Bosons with density-assisted hopping on the chain of linked squares at filling 1

Each site of the infinite chain of linked squares (rings ABAB, each joined to the next by a link between A sites) holds any number of bosons, n = b†b. An A site (1/2 of all) has 2 ring bonds and 1 link bond, and a B site has 2 ring bonds.
H = −Σ_ring K_ij − ¼ Σ_link K_ij + Σ u_i, with K_ij = b_i†b_j + (1/3)b_i†(n_i + n_j)b_j + h.c. and u = 8n(n − 1).
Bound e, the lowest energy per site at mean density ⟨n⟩ = 1.

Bounds and percentage ranges are rounded outwards (lower ends down, upper ends up). Gaps and other percentages come from the printed numbers.

Anderson's bound writes H as a sum of overlapping cluster Hamiltonians h, each at least its lowest level. A chemical potential handles the density: replacing u by v = u − 0.4n shifts e by −0.4. Each h conserves N = Σ n, so small N can be diagonalized (levels at or near the minimum are rounded down, to certified floors). For the tail of large N, h is bounded by a sum of one-site floors, since K_ij ≤ κ_i + κ_j with κ = (2/3)n + (2/3)n².
A ring bond, from A to B, has h = −K₁₂ + (4/9)v₁ + ½v₂. On |0, 2⟩, |1, 1⟩, |2, 0⟩ it is [7.6, −(4/3)√2, 0; −(4/3)√2, −17/45, −(4/3)√2; 0, −(4/3)√2, 304/45]. For N = 0…2 the lowest levels are 0, −1.189, −1.2261. For whole n the floor is (26/9)n² − 4.4n ≥ 5n − 326/45 on A and (10/3)n² − (73/15)n ≥ 5n − 98/15 on B, so h ≥ 5N − 124/9, which is at least 1.22222 from N = 3 on.
A link bond has h = −¼K₁₂ + (1/9)(v₁ + v₂). On |1, 1⟩, |2, 0⟩ (symmetrized) it is [−4/45, −2/3; −2/3, 76/45]. For N = 0…2 the lowest levels are 0, −0.2944, −0.31112. For whole n the floor is (13/18)n² − 1.1n ≥ n − 62/45 on each end, so h ≥ N − 124/45, which is at least 0.24444 from N = 3 on.
So e ≥ 0.4 − 1.2261 + 1/4 × (−0.31112) ≥ −0.9039.

Trial states bound e from above. The best Gutzwiller product of one-site states that was found has probabilities P(0), P(1), … ≈ 0.024, 0.952, 0.024, <0.001, … with |⟨b⟩| = 0.37 on A, and 0.022, 0.957, 0.021, <0.001, … with |⟨b⟩| = 0.35 on B. From its unrounded amplitudes, on-site energy 0.36586 and hopping −0.38015 give e ≤ −0.0142. Products of clusters of 2 sites, holding 1/2 of the ring bonds, give −0.2163. A pair gas starts from n = 1 everywhere, with energy 0. Exciting a bond to (|2, 0⟩ + |0, 2⟩)/√2 costs Δ = 16, with matrix element τ = 8/3 and 2/3 on ring and link bonds. Let ψ be the square root of a distribution that excites disjoint bonds with weight y² each, y = 0.15 and 0.038. As ψ ≥ 0 and no off-diagonal element of H is positive, other hops can be dropped, and a bond that is excited with probability w adds at most w(Δ − 2τ/y). The monomer–dimer recursion gives w ≥ 0.021059 and 0.0013230. With 1 and 1/4 bonds per site that adds at most −0.4181, so e ≤ −0.4181. Matrix-product states of bond dimension 2, 4, 8 and 12 give −0.2458, −0.4621, −0.4886 and −0.4896.

In the table, a cluster's bonds first have equal weights within a class, each with its share of its ends. Then each u, n and bond gets its own weight. The chemical potential is optimized for every entry. Sectors up to the listed N (lower for a row's smaller clusters) are certified one by one, on symmetric states, which hold the lowest level by Perron–Frobenius. A star is all the bonds at one site. A double star is a bond and every bond that touches it. 'With all neighbours' adds every adjacent site, and all bonds among them. A ball of radius 2 has the sites within two steps of one, and their bonds. An asterisk means that the tail's floor is reached, so a higher N could do better. Gaps from the reweighted bounds to −0.4896 are relative to T = 1.04, the size of the hopping energy in the matrix-product state.
clusters | sites | N ≤ | states in the largest sector | e ≥ (equal) | e ≥ (reweighted) | gap | seconds
bonds | 2, 2 | 24 | 25 | −0.9037 | −0.9019 | 40% | 0.2
stars | 4, 3 | 16 | 525 | −0.6275 | −0.5737* | 8.1% | 1
4-rings + link bonds | 4, 2 | 8 | 55 | −0.5693 | −0.5682 | 7.6% | 0.09
double stars | 5, 6 | 23 | 14742 | −0.5930 | −0.5063* | 1.6% | 15
bonds with all neighbours | 5, 6 | 23 | 14742 | −0.5593 | −0.4994* | 0.94% | 13
4-rings with all neighbours | 6 | 23 | 27118 | −0.5060 | −0.4959* | 0.61% | 21
balls of radius 2 | 7, 6 | 19 | 56771 | −0.5268 | −0.4971* | 0.72% | 47

For the 4-rings with all neighbours, leaving the weights of n or of u unoptimized gives −0.4971 or −0.5060. With all weights free, also making equivalent sites agree on every P(n) up to n = 4 gives −0.4925. Thus −0.4925 ≤ e ≤ −0.4896, and the Gutzwiller bound is too high by 45% to 46% of T.

With the hopping scaled by s, using reweighted 4-rings + link bonds:
s | e ≥ | Gutzwiller e ≤ | its largest |⟨b⟩|
1/4 | −0.0332 | 0.0000 | 0
1/2 | −0.1349 | 0.0000 | 0
3/4 | −0.3112 | 0.0000 | 0
5/4 | −0.9078 | −0.2294 | 0.66
As e is concave in s, the true hopping energy at s = 1 is at least (−0.9078 + 0.4896)/0.25 = −1.6728 and at most (−0.4896 + 0.3112)/0.25 = −0.7136.